Six quantum particles joined as a network of 7 bonds: bounds from springs

Six distinguishable particles of mass 1 move in the two-dimensional continuum at zero total momentum. They are bonded along 12, 15, 23, 25, 26, 34, 45, and H = Σpᵢ²/2mᵢ + Σ_bonds v(r), with ħ = 1. Bound the ground-state energy E for v = −1/r and v = r^(3/2).

Bounds are rounded outwards (lower ones down, upper ones up), and the constants in their formulas in the safe direction. Percentages come from the printed numbers.

If the kinetic energy is at least Σap², with each p conjugate to its bond, then E is at least the sum of the lowest levels e(a) of ap² + v. The naive split divides each particle's 1/2m equally among its bonds. Any springs kr²/2 on the bonds give a split that wastes nothing: if their ground state has ⟨r²⟩ = D on a bond, then a = kD²/2 and p = Σₗ⟨rₗ·r⟩pₗ/⟨r²⟩ (optimized Hall–Post). In the tables D, a and e are rounded down in turn, and sums count each bond of a row. For k = 1 the normal modes' z = ω² solve z⁵ − 14z⁴ + 72z³ − 168z² + 176z − 66 = 0, and are 0.8817, 1.451, 2.534, 3.865, 5.269, so Σω = ΣD ≈ 7.997.
bonds | naive a | D | a
12 | 1/4 + 1/8 = 3/8 | 1.084637 | 0.588218
15 | 1/4 + 1/6 = 5/12 | 1.108477 | 0.614360
23 | 1/8 + 1/4 = 3/8 | 1.136388 | 0.645688
25 | 1/8 + 1/6 = 7/24 | 1.005577 | 0.505592
26 | 1/8 + 1/2 = 5/8 | 1.305614 | 0.852313
34 | 1/4 + 1/4 = 1/2 | 1.193931 | 0.712735
45 | 1/4 + 1/6 = 5/12 | 1.161962 | 0.675077

For v = −1/r, scaling gives e(a) = −1/a. The best springs obey k ∝ 1/D^(3/2), solved by iteration (0.04 s) and rounded.
bond | naive e | e at k = 1 | tuned k | D | a | e
12 | −2.6667 | −1.7001 | 0.88 | 1.1694 | 0.6016 | −1.6623
15 | −2.4000 | −1.6278 | 0.85 | 1.1933 | 0.6051 | −1.6527
23 | −2.6667 | −1.5488 | 0.7 | 1.3610 | 0.6483 | −1.5425
25 | −3.4286 | −1.9779 | 1 | 1.0722 | 0.5748 | −1.7398
26 | −1.6000 | −1.1733 | 0.37 | 2.0805 | 0.8007 | −1.2490
34 | −2.0000 | −1.4031 | 0.61 | 1.4919 | 0.6788 | −1.4732
45 | −2.4000 | −1.4814 | 0.67 | 1.3979 | 0.6546 | −1.5277
Summing over bonds gives E ≥ −17.1620 (naive), −10.9124 (k = 1) and −10.8472 (tuned k). Parabolas α + 0.658 kr²/2 that touch v lie above it, so envelope theory gives Σα + Σω ≤ −8.1339 + 6.6850 × √0.658, and E ≤ −2.7112. A Gaussian with variances sD has ⟨H⟩ ≤ 1.6713/s − 7.5459/√s, so E ≤ −8.5174 at s = 0.196. Write it as exp(−ρ²/4s). Any function of this hyperradius ρ sees at most −0.66852∇² − 22.018/ρ in 10 dimensions, the operator that reproduces those terms, so E ≤ −8.9527. A sum of 50 Gaussians reaches −9.9748 (12 s).
Thus −10.8472 ≤ E ≤ −9.9748. Relative to the best upper bound, the three splits fall short by 72%, 9.4% and 8.7%, and the envelope misses by 73%. Tuning the springs closes 7% of the gap left at k = 1.

For v = r^(3/2), scaling gives e(a) ≥ 1.88446 a^(3/7). The best springs obey k ∝ 1/D^(1/4), solved by iteration (0.04 s) and rounded.
bond | naive e | e at k = 1 | tuned k | D | a | e
12 | 1.237 | 1.501127 | 0.98 | 1.095555 | 0.588117 | 1.501017
15 | 1.294 | 1.529364 | 0.98 | 1.119018 | 0.613578 | 1.528530
23 | 1.237 | 1.562313 | 0.97 | 1.155052 | 0.647060 | 1.563735
25 | 1.111 | 1.406838 | 1 | 1.012972 | 0.513056 | 1.415701
26 | 1.540 | 1.759720 | 0.93 | 1.351170 | 0.848932 | 1.756725
34 | 1.400 | 1.629881 | 0.95 | 1.221466 | 0.708690 | 1.625910
45 | 1.294 | 1.592401 | 0.96 | 1.183962 | 0.672847 | 1.590145
Summing over bonds gives E ≥ 9.113 (naive), 10.981644 (k = 1) and 10.981763 (tuned k). Parabolas α + 1.58 kr²/2 that touch v lie above it, so envelope theory gives Σα + Σω ≤ 1.661 + 7.858 × √1.58, and E ≤ 11.539. A Gaussian with variances sD has ⟨H⟩ ≤ 1.96432/s + 12.1071 s^(3/4), so E ≤ 10.9933 at s = 0.417. Functions of its hyperradius see at most −0.785728∇² + 2.19300 ρ^(3/2) in 10 dimensions, so E ≤ 10.9898. A sum of 50 Gaussians reaches 10.9851 (16 s).
Thus 10.981763 ≤ E ≤ 10.9851. Relative to the best upper bound, the three splits fall short by 17%, 0.031% and 0.030%, and the envelope misses by 5.0%. Tuning the springs closes 3% of the gap left at k = 1.